Consistent marginals for the spin-(½, 1) Heisenberg two-leg ladder with four-spin exchange

Each cell n ∈ ℤ has spins aₙ and bₙ of lengths ½ and 1 (ħ = 1), and

H = Σₙ [aₙ·aₙ₊₁ + bₙ·bₙ₊₁ + 1.5 aₙ·bₙ + 0.25 (aₙ·aₙ₊₁)(bₙ·bₙ₊₁)].

Bound the ground-state energy per cell, e, by requiring a cluster's density matrix to look translation invariant.

Gaps and percentages come from the printed, rounded numbers, unless stated otherwise.

On the consecutive sites b₁, a₂, b₂, a₃, b₃ (written b₁…b₃), sharing each term equally among its copies gives

K = a₂·a₃ + (1/2) (b₁·b₂ + b₂·b₃) + (3/4) (a₂·b₂ + a₃·b₃) + (1/4) (a₂·a₃)(b₂·b₃),

whose translates add up to H. The lowest sectors of K begin at −2.240 for total spin 0 (4 multiplets), −2.7581 for 1 (9) and −1.869 for 2 (8). So e ≥ −2.7581 (bounds are verified and rounded outwards). Averaged over translations, the true state has the same reduced density matrix (marginal) on b₁a₂b₂ and b₂a₃b₃, and minimizing ⟨K⟩ under that condition raises the bound to −2.7212. To see what matters, each row below requires one more operator to have the same mean on all its copies in the cluster. Each was picked for its gain and simplicity, from up to 13 tried at that step.

operator | copies' means in the previous optimal density matrix | e ≥ | part of the full gain so far | lost if only this row is dropped (from unrounded values)
aₙ·bₙ | −0.75, −0.86 | −2.7403 | 48% | 35%
bₙ·bₙ₊₁ | −1.38, −1.25 | −2.7376 | 56% | 28%
bₙ·aₙ₊₁ | 0.449, 0.481 | −2.7225 | 96% | 44%
{bₙ·bₙ₊₁, bₙ₊₁·aₙ₊₁} (anticommutator) | 1.747, 1.821 | −2.7213 | 99.7% | 3%

The multipliers of these conditions add terms that cancel between translates. Rounded, they give the certificate

K′ = a₂·a₃ + 0.33 b₁·b₂ + 0.67 b₂·b₃ + 1.11 a₂·b₂ + 0.39 a₃·b₃ + 0.25 (a₂·a₃)(b₂·b₃) − 0.73 b₁·a₂ + 0.73 b₂·a₃ − 0.03 {b₁·b₂, b₂·a₂} + 0.03 {b₂·b₃, b₃·a₃}.

The lowest sectors of K′ begin at −2.114 for total spin 0, −2.72132 for 1 and −2.718 for 2. So e ≥ −2.7214. The last row's −2.7213 uses the multipliers before rounding, and the full −2.7212 uses all the conditions, in separate certificates.

Matrix-product states of bond dimension χ give e ≤ −2.425 (χ = 2), −2.540 (χ = 4), −2.572 (χ = 8), −2.579 (χ = 16) and −2.580 (χ = 32). The best product state found has −1.938, so the correlation energy is about 0.642. The table's three lower bounds impose no condition, equal means for the terms of H, and equal marginals. The gap from the third to −2.580 is given relative to the correlation energy.

best cluster tried of each length | states | no condition | terms of H | marginals | gap | time
a₁…b₂ | 36 | −3.105 | −3.105 | −3.105 | 82% | 0.05 s
b₁…b₃ | 108 | −2.7581 | −2.7376 | −2.7212 | 22% | 0.09 s
b₁…a₄ | 216 | −2.728 | −2.702 | −2.692 | 17% | 0.1 s
a₁…a₄ | 432 | −2.742 | −2.696 | −2.677 | 15% | 0.2 s
a₁…b₄ | 1296 | −2.763 | −2.678 | −2.677 | 15% | 0.4 s
b₁…b₅ | 3888 | −2.679 | −2.633 | −2.630 | 7.8% | 7 s

Hence −2.630 ≤ e ≤ −2.580. The lower bound comes from the marginals on b₁…b₅, by a separate certificate that is not printed. On b₁…b₅, operators outside H close 6% of the gap left at −2.633.

uncertified mean | optimum on 5 spins | on 9 | trial state
aₙ·aₙ₊₁ | −0.327 | −0.283 | −0.270
bₙ·bₙ₊₁ | −1.314 | −1.226 | −1.186
aₙ·bₙ | −0.817 | −0.832 | −0.831
(aₙ·aₙ₊₁)(bₙ·bₙ₊₁) | 0.582 | 0.511 | 0.488
bₙ·aₙ₊₁ | 0.470 | 0.451 | 0.438
{bₙ·bₙ₊₁, bₙ₊₁·aₙ₊₁} | 1.781 | 1.696 | 1.631

The optimum has entropy 1.67 bits on b₁…b₃ but 2.08 on b₁a₂b₂, a drop that no translation-invariant state can have. On b₁…b₅ the drop is 0.58 bits.

With coefficient g on O = (aₙ·aₙ₊₁)(bₙ·bₙ₊₁), equal marginals within a₁…b₄ and freshly optimized trial states with χ ≤ 16 give:

g | e ≥ | e ≤ | product state | gap | ⟨O⟩ at the optimum | in the trial state
0.125 | −2.744 | −2.641 | −1.969 | 15% | 0.548 | 0.504
0.25 | −2.677 | −2.579 | −1.938 | 15% | 0.533 | 0.488
0.375 | −2.611 | −2.519 | −1.906 | 15% | 0.517 | 0.469
0.5 | −2.547 | −2.461 | −1.875 | 15% | 0.500 | 0.449
0.75 | −2.427 | −2.355 | −1.813 | 13% | 0.463 | 0.396